Self-gravitating matter in 3D: 11 fermions (6 up, 5 down)

In the 3D continuum, with ħ = G = m = 1, 11 fermions (6 up, 5 down) have H = Σ pᵢ²/2 − Σ 1/rᵢⱼ, with 55 pairs. Bound the lowest energy E at zero total momentum.

Final and intermediate bounds are rounded outwards (lower ones down, upper ones up). Gaps come from the printed bounds.

1. Pairs. Since Σ pᵢ² = Σ (pᵢ − pⱼ)²/11, H is 2/11 of a sum over pairs of −∇² − 11/(2r), whose lowest even and odd levels are −121/16 and −121/64. Ignoring the Pauli principle, E ≥ −10·(121/16) = −605/8 ≥ −75.63.
The swaps of internal states sum to at least the total content (column − row) of the Young diagram with rows 6, 5, which is 15 + 5 = 20. So on average at least 75/2 pairs are odd in space, and E ≥ −(2/11)((35/2)(121/16) + (75/2)(121/64)) = −2365/64 ≥ −36.96.

2. Each particle as a nucleus. Following Lévy-Leblond, H = Σᵢ Σⱼ (pⱼ²/20 − 1/(2rᵢⱼ)) over j ≠ i. For each i the other 10 are independent fermions with levels −5/(4n²), where n = 1, 2, 3, … has 1, 4, 9, … orbitals.
For six choices of i they fill the shells as 2, 8, and Σ 1/n² = 2 + 8/4 = 4.
For five choices of i they fill the shells as 2, 7, 1, and Σ 1/n² = 2 + 7/4 + 1/9 = 139/36.
So E ≥ −(5/4)·(6·4 + 5·(139/36)) = −7795/144 ≥ −54.14.

3. A determinant. Fill the unit oscillator's orbitals, labelled by Cartesian quanta: (0,0,0) (1,0,0) (0,1,0) (0,0,1) (2,0,0) (0,2,0) for spin up; (0,0,0) (1,0,0) (0,1,0) (0,0,1) (2,0,0) for spin down. The pair distribution follows from the form factors ⟨a|e^(ik·r)|b⟩, quoted without e^(−x/2), where x = k²/2. Each mode contributes the Laguerre polynomial Lₙ(y) on the diagonal, and the squared modulus (m!/n!)y^(n−m)[Lₘ^(n−m)(y)]² between m < n quanta, with y half the square of that component of k.
Averaged over directions, the square of the diagonal form factors' sum is 121 − 88x + 71x²/3 − 20x³/7 + 187x⁴/1260.
Exchange removes the sum of all squared moduli, 6 + 1.8x² − 6x³/35 + 19x⁴/315 (spin up) and 5 + 1.4x² − 3x³/35 + x⁴/36 (spin down).
Halving the rest, Σ⟨e^(ik·rᵢⱼ)⟩ = (55 − 44x + 307x²/30 − 1.3x³ + 19x⁴/630)e^(−x). By Fourier transformation, xʲe^(−x) adds to ⟨rˢ⟩ the Gaussian's value times (−s/2)(1 − s/2)…(j − 1 − s/2).
In Σ⟨1/rᵢⱼ⟩ the powers of x count as 1, 1/2, 3/4, 15/8, … times √(2/π), which gives (55 − 22 + 7.675 − 39/16 + 19/96)·√(2/π) ≥ 30.667.
No particle can lose a quantum, so the centre of mass is in its ground state, and the relative motion has the oscillator energy 12 + 15 = 27, half of it kinetic.
The best dilation gives E ≤ −30.667²/54 ≤ −17.41. Jensen's inequality with Σ⟨rᵢⱼ²⟩ = 297 would have given only −55³/(297·54) ≤ −10.37.

Result: −36.96 ≤ E ≤ −17.41. Relative to the trial state's total binding, 17.41, the gaps are 334% (pairs), 112% (even and odd pairs) and 211% (Lévy-Leblond). As bosons in one Gaussian, the 11 would reach −(55·√(2/π))²/30 ≤ −64.19, so the Pauli principle costs at least 27.23.

Second case. With ħ = G = m = 1, 11 fermions with 3, 3, 3 and 2 in four internal states have H = Σ pᵢ²/2 − Σ 1/rᵢⱼ, with 55 pairs.

1. Pairs. Since Σ pᵢ² = Σ (pᵢ − pⱼ)²/11, H is 2/11 of a sum over pairs of −∇² − 11/(2r), whose lowest even and odd levels are −121/16 and −121/64. Ignoring the Pauli principle, E ≥ −10·(121/16) = −605/8 ≥ −75.63.
The swaps of internal states sum to at least the total content (column − row) of the Young diagram with rows 3, 3, 3, 2, which is 3 + 0 − 3 − 5 = −5. So on average at least 25 pairs are odd in space, and E ≥ −(2/11)(30·(121/16) + 25·(121/64)) = −1595/32 ≥ −49.85.

2. Each particle as a nucleus. Following Lévy-Leblond, H = Σᵢ Σⱼ (pⱼ²/20 − 1/(2rᵢⱼ)) over j ≠ i. For each i the other 10 are independent fermions with levels −5/(4n²), where n = 1, 2, 3, … has 1, 4, 9, … orbitals.
For eleven choices of i they fill the shells as 4, 6, and Σ 1/n² = 4 + 6/4 = 11/2.
So E ≥ −(5/4)·(11·(11/2)) = −605/8 ≥ −75.63.

3. A determinant. Fill the unit oscillator's orbitals, labelled by Cartesian quanta: (0,0,0) (1,0,0) (0,1,0) for three internal states; (0,0,0) (1,0,0) for one internal state. The squared form factors between different orbitals average to x/3 for (0,0,0)(1,0,0), (0,0,0)(0,1,0); x²/15 for (1,0,0)(0,1,0).
Averaged over directions, the square of the diagonal form factors' sum is 121 − 154x/3 + 6.6x².
Exchange removes the sum of all squared moduli, 3 + 8x²/15 (each of three internal states) and 2 + x²/5 (one internal state).
Halving the rest, Σ⟨e^(ik·rᵢⱼ)⟩ = (55 − 77x/3 + 2.4x²)e^(−x).
In Σ⟨1/rᵢⱼ⟩ the powers of x count as 1, 1/2, 3/4 times √(2/π), which gives (55 − 77/6 + 1.8)·√(2/π) ≥ 35.080.
No particle can lose a quantum, so the centre of mass is in its ground state, and the relative motion has the oscillator energy 7 + 15 = 22, half of it kinetic.
The best dilation gives E ≤ −35.080²/44 ≤ −27.96. Jensen's inequality with Σ⟨rᵢⱼ²⟩ = 242 would have given only −55³/(242·44) ≤ −15.62.

Result: −49.85 ≤ E ≤ −27.96. Relative to the trial state's total binding, 27.96, the gaps are 170% (pairs), 78.3% (even and odd pairs) and 170% (Lévy-Leblond). As bosons in one Gaussian, the 11 would reach −(55·√(2/π))²/30 ≤ −64.19, so the Pauli principle costs at least 14.34.

Third case. With ħ = G = m = 1, 11 fermions with 2, 2, 2, 2, 2 and 1 in six internal states have H = Σ pᵢ²/2 − Σ 1/rᵢⱼ, with 55 pairs.

1. Pairs. Since Σ pᵢ² = Σ (pᵢ − pⱼ)²/11, H is 2/11 of a sum over pairs of −∇² − 11/(2r), whose lowest even and odd levels are −121/16 and −121/64. Ignoring the Pauli principle, E ≥ −10·(121/16) = −605/8 ≥ −75.63.
The swaps of internal states sum to at least the total content (column − row) of the Young diagram with rows 2, 2, 2, 2, 2, 1, which is 1 − 1 − 3 − 5 − 7 − 5 = −20. So on average at least 35/2 pairs are odd in space, and E ≥ −(2/11)((75/2)(121/16) + (35/2)(121/64)) = −3685/64 ≥ −57.58.

2. Each particle as a nucleus. Following Lévy-Leblond, H = Σᵢ Σⱼ (pⱼ²/20 − 1/(2rᵢⱼ)) over j ≠ i. For each i the other 10 are independent fermions with levels −5/(4n²), where n = 1, 2, 3, … has 1, 4, 9, … orbitals.
For ten choices of i they fill the shells as 6, 4, and Σ 1/n² = 6 + 4/4 = 7.
For one choice of i they fill the shells as 5, 5, and Σ 1/n² = 5 + 5/4 = 25/4.
So E ≥ −(5/4)·(10·7 + 25/4) = −1525/16 ≥ −95.32.

3. A determinant. Fill the unit oscillator's orbitals, labelled by Cartesian quanta: (0,0,0) (1,0,0) for five internal states; (0,0,0) for one internal state. The squared form factors between different orbitals average to x/3 for (0,0,0)(1,0,0).
Averaged over directions, the square of the diagonal form factors' sum is 121 − 110x/3 + 5x².
Exchange removes the sum of all squared moduli, 2 + x²/5 (each of five internal states) and 1 (one internal state).
Halving the rest, Σ⟨e^(ik·rᵢⱼ)⟩ = (55 − 55x/3 + 2x²)e^(−x).
In Σ⟨1/rᵢⱼ⟩ the powers of x count as 1, 1/2, 3/4 times √(2/π), which gives (55 − 55/6 + 3/2)·√(2/π) ≥ 37.766.
No particle can lose a quantum, so the centre of mass is in its ground state, and the relative motion has the oscillator energy 5 + 15 = 20, half of it kinetic.
The best dilation gives E ≤ −37.766²/40 ≤ −35.65. Jensen's inequality with Σ⟨rᵢⱼ²⟩ = 220 would have given only −55³/(220·40) ≤ −18.90.

Result: −57.58 ≤ E ≤ −35.65. Relative to the trial state's total binding, 35.65, the gaps are 112% (pairs), 61.5% (even and odd pairs) and 167% (Lévy-Leblond). As bosons in one Gaussian, the 11 would reach −(55·√(2/π))²/30 ≤ −64.19, so the Pauli principle costs at least 6.61.